Rotating before bounding: the Majorana–Hubbard model on an open ladder of three rungs

The γᵢ are Hermitian, with γᵢγⱼ + γⱼγᵢ = 2δᵢⱼ, and act on 8 states, of both fermion parities. A string is a Hermitian product such as iγ₁γ₂, and squares to 1. Enclose the lowest eigenvalue E₀ of
  H = 3iγ₁γ₂ + 3iγ₁γ₃ + 3iγ₂γ₄ + 2iγ₃γ₄ + 3iγ₃γ₅ + 3iγ₄γ₆ + 3iγ₅γ₆ − γ₁γ₂γ₃γ₄ − γ₃γ₄γ₅γ₆

Bounds, including intermediate ones, are rounded outwards (lower ones down, upper ones up). Percentages come from the rounded numbers as printed.

A sum Σ aP of mutually anticommuting strings squares to Σ a², so it is at least −√(Σ a²). Splitting the terms into such groups,
  3iγ₁γ₂ + 3iγ₁γ₃ ≥ −√(9 + 9) = −3√2
  3iγ₂γ₄ + 2iγ₃γ₄ + 3iγ₄γ₆ ≥ −√(9 + 4 + 9) = −√22
  3iγ₃γ₅ + 3iγ₅γ₆ ≥ −√(9 + 9) = −3√2
  −γ₁γ₂γ₃γ₄ − γ₃γ₄γ₅γ₆ ≥ −2 (term by term)
and E₀ ≥ −2 − 6√2 − √22 ≥ −15.1757.

A unitary U = exp(iθG/2) keeps the spectrum but changes this bound, so G and θ can be chosen to improve it. A string P that anticommutes with G becomes U†PU = cP + i·sPG, where c = cos θ and s = sin θ. G = iγ₂γ₃ with c = 0.6, s = −0.8 sends
  3iγ₁γ₂ → (9i/5)γ₁γ₂ + (12i/5)γ₁γ₃, 3iγ₁γ₃ → (9i/5)γ₁γ₃ − (12i/5)γ₁γ₂, 3iγ₂γ₄ → (9i/5)γ₂γ₄ + (12i/5)γ₃γ₄, 2iγ₃γ₄ → (6i/5)γ₃γ₄ − (8i/5)γ₂γ₄, 3iγ₃γ₅ → (9i/5)γ₃γ₅ − (12i/5)γ₂γ₅, −γ₃γ₄γ₅γ₆ → −0.6γ₃γ₄γ₅γ₆ + 0.8γ₂γ₄γ₅γ₆
and gives H′ = −(3i/5)γ₁γ₂ + (21i/5)γ₁γ₃ + (i/5)γ₂γ₄ + (18i/5)γ₃γ₄ + (9i/5)γ₃γ₅ − (12i/5)γ₂γ₅ + 3iγ₄γ₆ + 3iγ₅γ₆ − γ₁γ₂γ₃γ₄ − 0.6γ₃γ₄γ₅γ₆ + 0.8γ₂γ₄γ₅γ₆.
G = iγ₃γ₆ with c = 0.6, s = 0.8 sends
  (21i/5)γ₁γ₃ → (63i/25)γ₁γ₃ − (84i/25)γ₁γ₆, (18i/5)γ₃γ₄ → (54i/25)γ₃γ₄ + (72i/25)γ₄γ₆, (9i/5)γ₃γ₅ → (27i/25)γ₃γ₅ + (36i/25)γ₅γ₆, 3iγ₄γ₆ → (9i/5)γ₄γ₆ − (12i/5)γ₃γ₄, 3iγ₅γ₆ → (9i/5)γ₅γ₆ − (12i/5)γ₃γ₅, −γ₁γ₂γ₃γ₄ → −0.6γ₁γ₂γ₃γ₄ − 0.8γ₁γ₂γ₄γ₆, 0.8γ₂γ₄γ₅γ₆ → 0.48γ₂γ₄γ₅γ₆ + 0.64γ₂γ₃γ₄γ₅
and gives H″ = −(3i/5)γ₁γ₂ + (63i/25)γ₁γ₃ − (84i/25)γ₁γ₆ + (i/5)γ₂γ₄ − (6i/25)γ₃γ₄ + (117i/25)γ₄γ₆ − (33i/25)γ₃γ₅ + (81i/25)γ₅γ₆ − (12i/5)γ₂γ₅ − 0.6γ₁γ₂γ₃γ₄ − 0.8γ₁γ₂γ₄γ₆ − 0.6γ₃γ₄γ₅γ₆ + 0.48γ₂γ₄γ₅γ₆ + 0.64γ₂γ₃γ₄γ₅.
G = iγ₂γ₃ with c = 0.96, s = 0.28 sends
  −(3i/5)γ₁γ₂ → −(72i/125)γ₁γ₂ + (21i/125)γ₁γ₃, (63i/25)γ₁γ₃ → (1512i/625)γ₁γ₃ + (441i/625)γ₁γ₂, (i/5)γ₂γ₄ → (24i/125)γ₂γ₄ − (7i/125)γ₃γ₄, −(6i/25)γ₃γ₄ → −(144i/625)γ₃γ₄ − (42i/625)γ₂γ₄, −(33i/25)γ₃γ₅ → −(792i/625)γ₃γ₅ − (231i/625)γ₂γ₅, −(12i/5)γ₂γ₅ → −(288i/125)γ₂γ₅ + (84i/125)γ₃γ₅, −0.8γ₁γ₂γ₄γ₆ → −0.768γ₁γ₂γ₄γ₆ + 0.224γ₁γ₃γ₄γ₆, −0.6γ₃γ₄γ₅γ₆ → −0.576γ₃γ₄γ₅γ₆ − 0.168γ₂γ₄γ₅γ₆, 0.48γ₂γ₄γ₅γ₆ → 0.4608γ₂γ₄γ₅γ₆ − 0.1344γ₃γ₄γ₅γ₆
and gives H‴ = (81i/625)γ₁γ₂ + (1617i/625)γ₁γ₃ − (84i/25)γ₁γ₆ + (78i/625)γ₂γ₄ − (179i/625)γ₃γ₄ + (117i/25)γ₄γ₆ − (372i/625)γ₃γ₅ − (1671i/625)γ₂γ₅ + (81i/25)γ₅γ₆ − 0.6γ₁γ₂γ₃γ₄ − 0.768γ₁γ₂γ₄γ₆ + 0.224γ₁γ₃γ₄γ₆ − 0.7104γ₃γ₄γ₅γ₆ + 0.2928γ₂γ₄γ₅γ₆ + 0.64γ₂γ₃γ₄γ₅.

Grouping again,
  (81i/625)γ₁γ₂ + (78i/625)γ₂γ₄ + 0.224γ₁γ₃γ₄γ₆ ≥ −0.288
  (1617i/625)γ₁γ₃ + 0.64γ₂γ₃γ₄γ₅ − 0.7104γ₃γ₄γ₅γ₆ ≥ −2.759
  −(179i/625)γ₃γ₄ − (372i/625)γ₃γ₅ + 0.2928γ₂γ₄γ₅γ₆ ≥ −0.723
  −0.6γ₁γ₂γ₃γ₄ − (1671i/625)γ₂γ₅ − 0.768γ₁γ₂γ₄γ₆ ≥ −2.846
  −(84i/25)γ₁γ₆ + (117i/25)γ₄γ₆ + (81i/25)γ₅γ₆ ≥ −6.61
so E₀ ≥ −13.226.

For an upper bound, use the original H and start from the state with iγ₁γ₂ = iγ₃γ₅ = iγ₄γ₆ = −1. Apply U in turn for
  G = iγ₂γ₃, c₁ = 12/13, s₁ = 5/13
  G = iγ₂γ₆, c₂ = 4/5, s₂ = 3/5
  G = iγ₃γ₆, c₃ = 12/13, s₃ = −5/13
Only products of the fixed strings have nonzero means in the starting state, so ⟨iγ₁γ₂⟩ = −c₁c₂ = −48/65, ⟨iγ₁γ₃⟩ = −s₁c₃ + c₁s₂s₃ = −96/169, ⟨iγ₂γ₄⟩ = −s₂ = −3/5, ⟨iγ₃γ₄⟩ = −c₂s₃ = 4/13, ⟨iγ₃γ₅⟩ = −c₁c₃ − s₁s₂s₃ = −129/169, ⟨iγ₄γ₆⟩ = −c₂c₃ = −48/65, ⟨iγ₅γ₆⟩ = −s₁s₂c₃ + c₁s₃ = −96/169, ⟨γ₁γ₂γ₃γ₄⟩ = s₁s₂c₃ − c₁s₃ = 96/169, ⟨γ₃γ₄γ₅γ₆⟩ = c₁c₂ = 48/65. This gives ⟨H⟩ = 3·(−48/65) + 3·(−96/169) + 3·(−3/5) + 2·(4/13) + 3·(−129/169) + 3·(−48/65) + 3·(−96/169) − 96/169 − 48/65 ≤ −12.6201.

Hence −13.226 ≤ E₀ ≤ −12.6201, a gap of 4.8% of the trial energy's depth below the spectrum's mean (at 0). Numerically (uncertified) E₀ ≈ −12.7178, so the lower bound has 84% of the slack.